Electrons at fillings 1/4, 4/11 and 4/5 of graphene's N = 1 Landau level, with Yukawa repulsion

Spin-polarized electrons on the infinite plane are confined to graphene's N = 1 Landau level, with ν particles per flux quantum. Lengths are in magnetic lengths ℓ, and energies in e²/ℓ. The pair potential is v(r) = exp(−r)/r, with transform v̂(k) = 2π/√(k² + 1). The level's form factor is F = 1 − (1/4)x, with x = k². We bound ε, the least interaction energy per particle less the uniform mean field, in this projected model.

Bounds are rounded outwards: lower ones and their terms down, and upper ones (the trial states' energies) up. Gaps and percentages come from the printed numbers.

The guiding centres Rⱼ have a structure factor s = ⟨|Σⱼ exp(ik·Rⱼ)|²⟩/N ≥ 0, averaged over angles and without the mean density's peak. Write x = k² and [f] = ∫s f exp(−x/2) dx. A particle has on average aₘ = 2ν − 2(−1)ᵐ + [Lₘ] ≥ 0 partners of relative angular momentum m, with Laguerre's Lₘ(x). The statistics make aₘ = 0 for even m. Pairs of holes can't be negative in number either, so aₘ ≥ 8 − 4/ν for odd m. With U = (1 − (1/4)x)² v̂/(4π), ε = ε₀ + [U]/2, where ε₀ = −½∫U exp(−x/2) dx = −0.181320, rounded down. Since s ≥ 0, any W ≤ U has [W] ≤ [U]. A certificate is a W whose moment the constraints bound from below. Interval arithmetic proves each inequality for all x > 0.

Those are the pair constraints. For three-fermion operators O, ⟨O†O + OO†⟩ ≥ 0 gives matrix conditions on the same unknowns. T2 is for a pair with odd m and a hole with angular momentum j about it, up to some m + j. Its diagonal is aₘ/4 + [ψ] ≥ 1, where ψ = 2(i!/(i + l)!) xˡ Lᵢ⁽ˡ⁾(x)² exp(−x/2), i = min(m, j) and l = |m − j|. T1 is for three particles, up to some total angular momentum, and starts with 3a₁ + a₃ ≥ 16 − 16/(3ν).

ν = 1/4. Use T2 for m = 1 and j = 2, with ψ = x(2 − x)² exp(−x/2).
W = 0.1942L₀ + 0.088L₁ + 0.0331L₂ + 0.0031L₃ + 0.012ψ = 0.3184 − 0.1635x + 0.0424x²/2 − 0.0031x³/6 + 0.012ψ ≤ U

x | 0.5 | 1 | 2 | 4 | 7 | 10.5 | 15
U | 0.3126 | 0.1989 | 0.0722 | 0 | 0.0994 | 0.3893 | 0.9453
W | 0.2524 | 0.1829 | 0.0721 | −0.0035 | 0.0989 | 0.3886 | 0.9090

So [W] = 0.2844 − 0.6368ν + 0.085a₁ + 0.0031a₃ + 0.012(a₁/4 + [ψ] − 1), and ε ≥ −0.18132 + 0.06260 = −0.11872.

ν = 4/11. Use T2 for m = 1 and j = 2, with ψ = x(2 − x)² exp(−x/2). The optimum with pair constraints alone violates it, with a₁/4 + [ψ] = 0.971.
W = 0.18552L₀ + 0.081715L₁ + 0.03185L₂ + 0.00303L₃ + 0.00926ψ = 0.302115 − 0.154505x + 0.04094x²/2 − 0.00303x³/6 + 0.00926ψ ≤ U

x | 0.5 | 1 | 2.6 | 4 | 6.4 | 9.7 | 15
U | 0.3126 | 0.1989 | 0.0323 | 0 | 0.0662 | 0.3104 | 0.9453
W | 0.2380 | 0.1732 | 0.0323 | −0.0007 | 0.0661 | 0.3102 | 0.8989

So [W] = 0.05883 + 0.07031a₁ + 0.00926(a₁/4 + [ψ] − 1) + 0.00303(3a₁ + a₃ − 4/3), and ε ≥ −0.18132 + 0.02941 = −0.15191.

ν = 4/5.
W = 0.2148L₀ + 0.0972L₁ + 0.0432L₂ + 0.0085L₃ = 0.3637 − 0.2091x + 0.0687x²/2 − 0.0085x³/6 ≤ U

x | 0.5 | 1 | 1.8 | 4 | 7.6 | 10 | 15
U | 0.3126 | 0.1989 | 0.0904 | 0 | 0.1381 | 0.3392 | 0.9453
W | 0.2676 | 0.1875 | 0.0904 | −0.0138 | 0.1367 | 0.2910 | 0.1747

So [W] = 0.03978 + 0.0972(a₁ − 3) + 0.0085(a₃ − 3), and ε ≥ −0.181320 + 0.019890 = −0.161430.

Upper bounds come from Hartree–Fock states. Uniform occupation gives νε₀, and each density wave adds its direct energy less its exchange. Laughlin's 1/p state has aₘ = 0 for m < p, so its energy is at most the largest that the constraints then allow. Each crystal starts as named and is iterated towards self-consistency, which changes its pattern where marked. Two crystals that converged poorly are left out.

State | ν = 1/4 | ν = 4/11 | ν = 4/5
uniform occupation | −0.0453 | −0.0659 | −0.14505
stripes | −0.0920 (period 4.2) | −0.1143 (period 4) | −0.15573 (period 4.4)
triangular Wigner crystal | −0.1070 | −0.1266 | −0.15899 (of holes)
triangular crystal of 2-particle bubbles | −0.0586 | −0.0995 | −0.15741 (of holes, relaxed to a honeycomb)
Laughlin fluid | −0.0799 (1/3 with quasiholes) | – | –
domains of Laughlin's 1/3 and 2/3 | – | −0.1139 | –

Optimized lower bounds follow, first from the pair constraints up to a given m, and last with one group of them left out.

Constraints | ν = 1/4 | ν = 4/11 | ν = 4/5 | Time
s ≥ 0 alone | −0.1814 | −0.1814 | −0.18132 | –
m ≤ 1 | −0.1596 | −0.1742 | −0.17381 | 0.03 s
m ≤ 3 | −0.1194 | −0.1551 | −0.16140 | 0.03 s
m ≤ 5 | −0.1170 | −0.1536 | −0.16023 | 0.05 s
m ≤ 7 | −0.1170 | −0.1536 | −0.16009 | 0.06 s
m ≤ 11 | −0.1169 | −0.1526 | −0.16008 | 0.06 s
m ≤ 15 | −0.1167 | −0.1525 | −0.16007 | 0.09 s
m ≤ 19 | −0.1167 | −0.1524 | −0.16005 | 0.1 s
pairs and T1 to 15 | −0.1167 | −0.1515 | −0.16005 | 0.2 s
pairs and T2 to 4 | −0.1167 | −0.1522 | −0.16005 | 0.1 s
pairs and T2 to 10 | −0.1161 | −0.1471 | −0.16002 | 0.4 s
pairs and T1 to 15 and T2 to 16 | −0.1150 | −0.1469 | −0.15992 | 0.9 s
m ≤ 19 without the statistics' zeros | −0.1169 | −0.1547 | −0.16007 | –
m ≤ 19 without aₘ ≥ 0 | −0.1753 | −0.1762 | −0.16005 | –
m ≤ 19 without hole pairs | – | – | −0.17970 | –

With gaps relative to the best trial state's gain over uniform occupation:
At ν = 1/4, −0.1150 ≤ ε ≤ −0.1070 (13%); T1 and T2 close 18% of the gap that pairs leave.
At ν = 4/11, −0.1469 ≤ ε ≤ −0.1266 (33%); T1 and T2 close 21% of the gap that pairs leave.
At ν = 4/5, −0.15992 ≤ ε ≤ −0.15899 (6.7%); T1 and T2 close 12% of the gap that pairs leave.

The first amplitudes at the relaxations' optima are uncertified, and 0 means under 0.0005.

m | 1 | 3 | 5 | 7
pseudopotential Vₘ | 0.125 | 0.0237 | 0.00642 | 0.00238
ν = 1/4: aₘ with pair constraints | 0 | 0 | 0.60 | 5.27
with T1 and T2 | 0 | 0 | 2.20 | 1.46
in the best trial state | 0.06 | 0.54 | 1.42 | 1.78
ν = 4/11: aₘ with pair constraints | 0 | 1.09 | 4.73 | 0.66
with T1 and T2 | 0 | 2.09 | 2.31 | 1.31
in the best trial state | 0.41 | 1.70 | 2.13 | 1.38
ν = 4/5: aₘ with pair constraints | 3.00 | 3.00 | 3.00 | 3.21
with T1 and T2 | 3.00 | 3.00 | 3.04 | 3.42
in the best trial state | 3.00 | 3.04 | 3.18 | 3.34